Counting the bound states of a Morse-like well

(a) A particle on the line has H = −d²/dx² + V with V = 4e^(−3x) − e^(−2x) − 4e^(−x) (ħ²/2m = 1). How many levels E₀ < E₁ < … lie below the continuum? Also enclose the highest of them.
(b) As in (a), with V = 9e^(−3x) − e^(−2x) − 4e^(−x).

Bounds are rounded outwards (lower ones down, upper ones up). Gaps and percentages come from the rounded numbers as printed.

(a) Put y = e^(−x) > 0, so that y′ = −y and V = 4y³ − y² − 4y. The continuum starts at 0, which is also the min–max value of any level that doesn't exist.

The Morse potential V₀ = 4y² − 6y has levels eₙ = −(1 − n)² for n < 1, and a continuum from 0. Since
  V − V₀ = 4y³ − 5y² + 2y = 4y(y − 5/8)² + 7y/16 ≥ 0
min–max gives E₁ ≥ 0. So there is at most one level.

Take ψ = φ = y e^(−8y/3), so that ψ′/φ = 8y/3 − 1. Averaging over the normalized φ², ⟨yⁿ⁺¹⟩/⟨yⁿ⟩ = 3(n + 2)/16, so ⟨y⟩ = 3/8, ⟨y²⟩ = 27/128 and ⟨y³⟩ = 81/512. Then
  kinetic = ⟨64y²/9 − 16y/3 + 1⟩ = 3/2 − 2 + 1 = 1/2
  potential = ⟨4y³ − y² − 4y⟩ = 81/128 − 27/128 − 3/2 = −69/64
and E₀ ≤ 1/2 − 69/64 = −37/64 < −0.578. That is below 0, so the count is exactly one.

For real W(x), integrating ‖ψ′ + Wψ‖² by parts gives H = A†A + U, with A = d/dx + W and U = V + W′ − W². As A†A ≥ 0, E₀ ≥ inf U, and a number lies under U if the difference can be written with no negative term. With W = by + a, U = 4y³ − (b² + 1)y² − (2ab + b + 4)y − a², and inf U is largest near a = 0.888 and b = −2.08. For W = 7/8 − 2y,
  W′ = 2y and W² = 4y² − 7y/2 + 49/64
  U = 4y³ − 5y² + 3y/2 − 49/64
  U + 13/16 = 4y³ − 5y² + 3y/2 + 3/64 = 4y(y − 13/20)² + (1/5)(y − 19/40)² + 7/4000 ≥ 0
so E₀ ≥ −13/16 > −0.813.

So −0.813 ≤ E₀ ≤ −0.578, a gap of 40% of its binding energy. Numerically (uncertified) E₀ ≈ −0.5875. On the same scale the lower bound misses it by 38%, and the upper by 1.6%.

(b) Put y = e^(−x) > 0, so that y′ = −y and V = 9y³ − y² − 4y.

The Morse potential V₀ = 9y² − 9y has levels eₙ = −(1 − n)² for n < 1, and a continuum from 0. Since
  V − V₀ = 9y³ − 10y² + 5y = 5y(y − 1)² + 4y³ ≥ 0
min–max gives E₁ ≥ 0. So there is at most one level.

Take ψ = (1 + 2y)φ with φ = √y·e^(−4y), so that ψ′/φ = 8y² + y − 1/2. Averaging over the normalized φ², ⟨yⁿ⁺¹⟩/⟨yⁿ⟩ = (n + 1)/8, so ⟨y⟩ = 1/8, ⟨y²⟩ = 1/32, ⟨y³⟩ = 3/256, ⟨y⁴⟩ = 3/512 and ⟨y⁵⟩ = 15/4096. Then
  norm = ⟨4y² + 4y + 1⟩ = 1/8 + 1/2 + 1 = 13/8
  kinetic = ⟨64y⁴ + 16y³ − 7y² − y + 1/4⟩ = 3/8 + 3/16 − 7/32 − 1/8 + 1/4 = 15/32
  potential = ⟨36y⁵ + 32y⁴ − 11y³ − 17y² − 4y⟩ = 135/1024 + 3/16 − 33/256 − 17/32 − 1/2 = −861/1024
and E₀ ≤ (15/32 − 861/1024)/(13/8) = −381/1664 < −0.2289. That is below 0, so the count is exactly one.

With W = by + a, U = 9y³ − (b² + 1)y² − (2ab + b + 4)y − a², and inf U is largest near a = 0.591 and b = −2.57. For W = 3/5 − 13y/5,
  W′ = 13y/5 and W² = 169y²/25 − 78y/25 + 9/25
  U = 9y³ − 194y²/25 + 43y/25 − 9/25
  U + 9/25 = 9y³ − 194y²/25 + 43y/25 = 9y(y − 97/225)² + 266y/5625 ≥ 0
so E₀ ≥ −9/25 = −0.36.

So −0.3600 ≤ E₀ ≤ −0.2289, a gap of 57% of its binding energy. Numerically (uncertified) E₀ ≈ −0.23028. On the same scale the lower bound misses it by 56%, and the upper by 0.60%.